Magnetization steps of spins 1/2 on a sawtooth ring of 5 triangles

All 10 sites have spin s = 1/2. H = Σ J Sᵢ·Sⱼ over 15 bonds:
J = 1 on 1–2, 1–3, 1–9, 1–10, 2–3, 3–4, 3–5, 4–5, 5–6, 5–7, 6–7, 7–8, 7–9, 8–9, 9–10
Bound the lowest energy E(S) of each total spin. With M the total Sᶻ, which M are provably the ground state's in H − hM?

Bounds on E(S) are rounded outwards (lower ones down, upper ones up), and the largest ε is rounded up. Gaps, steps and percentages come from the printed numbers.

The polarized state has E(5) = 15×0.25 = 3.75. A magnon Σ uᵢS⁻ᵢ lowers this by ε if εuᵢ = Σⱼ J sⱼ(uᵢ − uⱼ). Here Σⱼ J sⱼ is 2 on {1,3,5,7,9} and 1 on {2,4,6,8,10}, which leads to ε(ε − 2)(ε⁴ − (13/2)ε³ + 14ε² − (45/4)ε + 45/16)² = 0. The largest ε is the top root of ε⁴ − (13/2)ε³ + 14ε² − (45/4)ε + 45/16, just under 2.8604 (2-fold). Magnons are bosons whose hard cores and SᶻSᶻ repulsion (J > 0) only raise the energy, so E(5 − k) ≥ 3.75 − 2.8604k, and ε is the saturation field.

For S = 3, split H − 3M into solvable pieces, whose minima add up to a lower bound. S(A) sums the spins on the sites A. M′ is a piece's own M:
  0.5 S(1,2,3)² − 1.5M′ is least at spin 1/2: 0.5×0.75 − 1.5×(1/2) = −0.375; likewise S(1,9,10)², S(3,4,5)², S(5,6,7)² and S(7,8,9)²
The pieces' fields total 2×1.5 = 3 on 1, 3, 5, 7, 9; 1.5 on 2, 4, 6, 8, 10. The field missing on single spins costs at most 5×1.5×(1/2) = 3.75. Subtract the squares' s(s+1) terms, 5.625. The sum is −5×0.375 − 3.75 − 5.625 = −11.25, so at M = S, E(S) ≥ −11.25 + 3S.

A moment bound minimizes ⟨H⟩ requiring only ⟨O†O⟩ ≥ 0 for spin polynomials O of a given degree (at degree 3, scalars and vectors on connected sites), and that S² acts as S(S+1) in the moments used. From degree 2 it also uses two facts about a sector's lowest state: ⟨[H, Sᵢ·Sⱼ×Sₖ]⟩ = 0, and ⟨[O, [H, O]]⟩ ≥ 0 for O = Σ c Sᵢ·Sⱼ. At S = 3 the sizes are 7 (<0.1 s), 81 (<0.1 s) and 237 (0.2 s) moments. Certified bounds on E(S), with the pieces retuned for each S:
S | multiplets | magnons ≥ | pieces ≥ | degree 1 ≥ | degree 2 ≥ | degree 3 ≥ | trial ≤
4 | 9 | 0.889 | 0.750 | −3.122 | 0.829 | 0.889 | 0.890
3 | 35 | −1.971 | −2.250 | −4.672 | −1.700 | −1.625 | −1.603
2 | 75 | −4.832 | −3.750 | −5.485 | −3.164 | −3.035 | −2.979
1 | 90 | −7.692 | −3.750 | −5.626 | −3.676 | −3.545 | −3.473
0 | 42 | −10.552 | −3.750 | −5.626 | −3.751 | −3.751 | −3.749

Relative to the spectrum's width, about 3.75 + 3.749 = 7.499, the worst gaps to the trial energies are 91% for magnons (at S = 0), 10% for pieces (at S = 2), 54% for degree 1 (at S = 4), 2.7% for degree 2 (at S = 1) and 0.96% for degree 3 (at S = 1).

M = S is lowest wherever its trial energy − hS is below the lower bound − hS′ of every other spin S′. That proves these steps below saturation:
  M = 0 between h = 0 and −3.545 + 3.749 = 0.204
  M = 1 between h = −3.473 + 3.75 = 0.277 and −3.035 + 3.473 = 0.438
  M = 2 between h = −2.979 + 3.545 = 0.566 and −1.625 + 2.979 = 1.354
  M = 3 between h = −1.603 + 3.035 = 1.432 and 0.889 + 1.603 = 2.492
  M = 4 between h = 0.89 + 1.625 = 2.515 and 3.75 − 0.89 = 2.86
The widest of these, at 3/5 of the full M, spans 37% of the saturation field.